Handy–Bessis bounds for the potential 1/r⁸ + 1/r − 6r + r² (three dimensions, ℓ = 1)

A particle in three dimensions has H = p² + V(r), with V = 1/r⁸ + 1/r − 6r + r² and ħ = 2m = 1. Its angular momentum is ℓ = 1. Bound the lowest level of this sector, E₀.

Bounds, including derived ones, are rounded outwards (lower ones down, upper ones up). Widths and widening factors come from the printed numbers.

The reduced radial function u obeys −u″ + Uu = Eu, with U = r⁻⁸ + 2r⁻² + r⁻¹ − 6r + r², and vanishes at the origin faster than any power. The lowest state has no node, so μₜ = ∫rᵗu dr are the moments of a positive measure. For a test function h, (H − E)h = R with
  R = −h″ + (r² − 6r + r⁻¹ + 2r⁻² + r⁻⁸ − E)h.
At E = E₀, ∫Ru dr = 0. Taking h = rᵗ for any integer t gives
  μₜ₊₂ − 6μₜ₊₁ − Eμₜ + μₜ₋₁ − (t + 1)(t − 2)μₜ₋₂ + μₜ₋₈ = 0
With μ₀ = 1, in terms of E, μ₁, μ₋₁, μ₂, μ₋₂, μ₃, μ₋₃ and μ₋₄,
  μ₋₈ = E + 6μ₁ − μ₋₁ − μ₂ − 2μ₋₂
  μ₋₉ = 6 − μ₁ + Eμ₋₁ − μ₋₂
  μ₋₇ = −1 + Eμ₁ − 2μ₋₁ + 6μ₂ − μ₃
  μ₋₁₀ = −1 + 6μ₋₁ + Eμ₋₂ − μ₋₃ + 4μ₋₄

Their Hankel matrix must be positive, also when weighted by r. Where that fails, some h has R > 0, which the integral above forbids at E₀. At E = −8,
  h = r⁴ − 12r³ + 40r² − 22r + 6
  h″ = 12r² − 72r + 80
  R = r⁶ − 18r⁵ + 120r⁴ − 357r³ + 436r² − 124r + 26 − 38r⁻¹ + 12r⁻² + r⁻⁴ − 12r⁻⁵ + 40r⁻⁶ − 22r⁻⁷ + 6r⁻⁸
R is positive for r > 0, with minimum 1.6 at r ≈ 3.14. As h > 0 too, the local energy E + R/h exceeds E, and E₀ > −8 (Barta).
At E = −6.5,
  h = r⁵ − 20r⁴ + 150r³ − 510r² + 770r − 497 + 120r⁻¹
  h″ = 20r³ − 240r² + 900r − 1020 + 240r⁻³
  R = r⁷ − 26r⁶ + 276.5r⁵ − 1539r⁴ + 4767r³ − 8082r² + 6997r − 3180.5 + 1823r⁻¹ − 874r⁻² + r⁻³ − 20r⁻⁴ + 150r⁻⁵ − 510r⁻⁶ + 770r⁻⁷ − 497r⁻⁸ + 120r⁻⁹
R is positive for r > 0, with minimum 0.70 at r ≈ 2.10. Here h changes sign at r ≈ 1.56 and 4.95. Kept only where h < 0, so that hR < 0, the test function is a trial state of energy below E, so E₀ < −6.5.
At E = −7,
  h = r⁶ − 18r⁵ + 120r⁴ − 354r³ + 430r² − 160r − 60 + 40r⁻¹ + 20r⁻²
  h″ = 30r⁴ − 360r³ + 1440r² − 2124r + 860 + 80r⁻³ + 120r⁻⁴
  R = r⁸ − 24r⁷ + 235r⁶ − 1199r⁵ + 3348r⁴ − 4774r³ + 2356r² + 1126r − 800 − 220r⁻¹ + 61r⁻² + 2r⁻³ + 40r⁻⁴ − 354r⁻⁵ + 430r⁻⁶ − 160r⁻⁷ − 60r⁻⁸ + 40r⁻⁹ + 20r⁻¹⁰
R is positive for r > 0, with minimum 0.59 at r ≈ 2.24. Here h changes sign at r ≈ 1.37 and 4.74, so E₀ < −7.
The table has the best bounds found as more moments are used, each with an exactly checked h. Diagonalization guides the search for E. The interval's width is relative to the first excitation energy in this sector, E₁ − E₀ ≈ 2.17.

moments | matrix size | E₀ | width | seconds
r⁻⁶ to r⁴ | 6 | ≥ −8.7 | — | 0.04
r⁻⁷ to r⁵ | 7 | ≥ −8.3 | — | 0.05
r⁻⁸ to r⁶ | 8 | ≥ −7.78 | — | 0.06
r⁻⁹ to r⁷ | 9 | [−7.78, −6.7] | 0.50 | 0.07
r⁻¹¹ to r⁹ | 11 | [−7.46, −7.17] | 0.13 | 0.1
r⁻¹³ to r¹¹ | 13 | [−7.427, −7.377] | 0.023 | 0.2
r⁻¹⁵ to r¹³ | 15 | [−7.4012, −7.3934] | 0.0036 | 0.3
r⁻¹⁷ to r¹⁵ | 17 | [−7.39696, −7.3954] | 7.2×10⁻⁴ | 0.4
r⁻²¹ to r¹⁹ | 21 | [−7.396666, −7.396633] | 1.5×10⁻⁵ | 1

With moments from r⁻¹³ to r¹¹: leaving out the matrix weighted by r widens the interval to [−7.47, −7.354], by a factor of 2.3.

E₀ is concave in the coefficient of r⁻⁸ in V, with slope ⟨r⁻⁸⟩. The same method gives E₀ ≥ −7.39741 at 0.7 and E₀ ≥ −7.395985 at 1.3. The chords to E₀ ≤ −7.396633 at 1 put ⟨r⁻⁸⟩ in [0.00216, 0.00259], and diagonalization gives 0.00235.

Let E* be the lowest level for ℓ = 2. With test functions h,
  R = −h″ + (r² − 6r + r⁻¹ + 6r⁻² + r⁻⁸ − E)h
  μₜ₊₂ − 6μₜ₊₁ − Eμₜ + μₜ₋₁ − (t + 2)(t − 3)μₜ₋₂ + μₜ₋₈ = 0
  μ₋₈ = E + 6μ₁ − μ₋₁ − μ₂ − 6μ₋₂
  μ₋₉ = 6 − μ₁ + Eμ₋₁ − μ₋₂ − 4μ₋₃
  μ₋₇ = −1 + Eμ₁ − 6μ₋₁ + 6μ₂ − μ₃
At E = −7.5,
  h = r⁴ − 13r³ + 55r² − 82r + 47
  h″ = 12r² − 78r + 110
  R = r⁶ − 19r⁵ + 140.5r⁴ − 508.5r³ + 932.5r² − 842r + 490.5 − 445r⁻¹ + 282r⁻² + r⁻⁴ − 13r⁻⁵ + 55r⁻⁶ − 82r⁻⁷ + 47r⁻⁸
R is positive for r > 0, with minimum 1.7 at r ≈ 3.23. Also h > 0, so E* > −7.5.
At E = −6,
  h = r⁵ − 22r⁴ + 180r³ − 670r² + 1140r − 890 + 280r⁻¹
  h″ = 20r³ − 264r² + 1080r − 1340 + 560r⁻³
  R = r⁷ − 28r⁶ + 318r⁵ − 1881r⁴ + 6204r³ − 11438r² + 11790r − 8560 + 7630r⁻¹ − 5060r⁻² + 1121r⁻³ − 22r⁻⁴ + 180r⁻⁵ − 670r⁻⁶ + 1140r⁻⁷ − 890r⁻⁸ + 280r⁻⁹
R is positive for r > 0, with minimum 3.5 at r ≈ 4.64. Here h changes sign at r ≈ 1.55 and 5.18, so E* < −6.
Moments from r⁻²¹ to r¹⁹ put E* in [−6.948356, −6.948315], and E* − E₀ in [0.448277, 0.448351].